Thermal magnetization of the spin-½ Ising antiferromagnet in a tilted field on the CdSO₄ net with two types of bond at T = 10

The infinite CdSO₄ net has sites A and B in each cell (x,y,z). With a bare letter meaning cell 0, the bonds of type 1 are the translates of A–A(0,1,0), A–B and B–B(1,0,0); those of type 2 are the translates of A–B(0,0,−1). Each site has Pauli matrices X, Y, Z, and H is the sum of ZᵢZⱼ over bonds of type 1, 2 ZᵢZⱼ over bonds of type 2 and −2 Xᵢ − Zᵢ over sites. Bound ⟨Z₁⟩, where spin 1 is on A, in any equilibrium state at temperature T = 10 that has all of H's symmetries.

Bounds are rounded outwards (lower ones down, upper ones up), unless marked "about". Gaps come from the printed numbers.

In equilibrium no local operator a can lower the free energy, which gives the energy–entropy balance ⟨a†[H,a]⟩/T ≥ ⟨a†a⟩ ln(⟨a†a⟩/⟨aa†⟩). The right side is convex, and so at least its tangent (1 + t)⟨a†a⟩ − c⟨aa†⟩ whenever c ≥ eᵗ.

Number the nearby sites 2 = B(0,0,−1), 3 = A(0,1,0), 4 = A(0,−1,0), 5 = B, 6 = A(0,0,−1), 7 = B(1,0,−1), 8 = B(−1,0,−1). Then [H, X₁] = 2iY₁Z₃ + 2iY₁Z₄ + 2iY₁Z₅ + 4iY₁Z₂ − 2iY₁ and [H, Z₁] = 4iY₁, and so on. Symmetry, with complex conjugation, reduces the averages needed below to m₁ = ⟨Z₁⟩, m₂ = ⟨X₁⟩, m₃ = ⟨Z₁Z₂⟩, m₄ = ⟨Z₁Z₅⟩ and m₅ = ⟨Z₁Z₃⟩. Each inequality is scaled to whole numbers.

For a lower bound:
a = X₂ + iY₂ has ⟨a†a⟩ = 2 − 2m₁, ⟨aa†⟩ = 2 + 2m₁ and ⟨a†[H,a]⟩ = −4 + 24m₁ + 4m₂ − 8m₃ − 4m₄ − 8m₅, and with t = 1/4, c = 9/7 gives −23 + 523m₁ + 28m₂ − 56m₃ − 28m₄ − 56m₅ ≥ 0.
The positive operator (1 + Z₂)(1 + Z₁) gives 1 + 2m₁ + m₃ ≥ 0.
The positive operator (1 + Z₃)(1 + Z₁) gives 1 + 2m₁ + m₅ ≥ 0.
Added with weights 1, 46, 46, these make 69 + 707m₁ + 28m₂ − 10m₃ − 28m₄ − 10m₅ ≥ 0. As no m exceeds 1 in size, m₁ ≥ −145/707, about −0.205.

For an upper bound:
a = X₂ − iY₂ has ⟨a†a⟩ = 2 + 2m₁, ⟨aa†⟩ = 2 − 2m₁ and ⟨a†[H,a]⟩ = 4 − 16m₁ + 4m₂ − 8m₃ − 4m₄ − 8m₅, and with t = 1/2, c = 5/3 gives 11 − 119m₁ + 6m₂ − 12m₃ − 6m₄ − 12m₅ ≥ 0.
The positive operator (1 − Z₂)(1 − Z₁) gives 1 − 2m₁ + m₃ ≥ 0.
The positive operator (1 − Z₃)(1 − Z₁) gives 1 − 2m₁ + m₅ ≥ 0.
Added with weights 1, 11, 11, these make 33 − 163m₁ + 6m₂ − m₃ − 6m₄ − m₅ ≥ 0. As no m exceeds 1 in size, m₁ ≤ 47/163, about 0.288.

Imposing this for every a on k connected sites, at 12 equally spaced t up to ±0.6875, with stationarity and positive density matrices on k + 1 sites, is a semidefinite program. Gaps are relative to the last interval's midpoint, 0.0625.
k | shapes of k sites | unknown averages | m₁ ≥ | m₁ ≤ | gap | time
1 | 1 | 14 | −0.142 | 0.224 | 586% | 0.07 s
2 | 3 | 85 | 0.030 | 0.091 | 98% | 0.4 s
3 | 4 | 878 | 0.043 | 0.082 | 62% | 22 s

At k = 3, the range is [−0.942, 0.822] without the balance inequalities, [0.030, 0.121] with only the negative t, [0.035, 0.084] with only the positive t, and [0.042, 0.083] with four t up to ±0.5625. Leaving out stationarity gives [0.036, 0.090]. At other temperatures, with the t spaced to suit, it is [0.020, 0.024] at T = 40, [0.033, 0.045] at T = 20, [0.028, 0.132] at T = 5 and [−0.002, 0.170] at T = 5/2.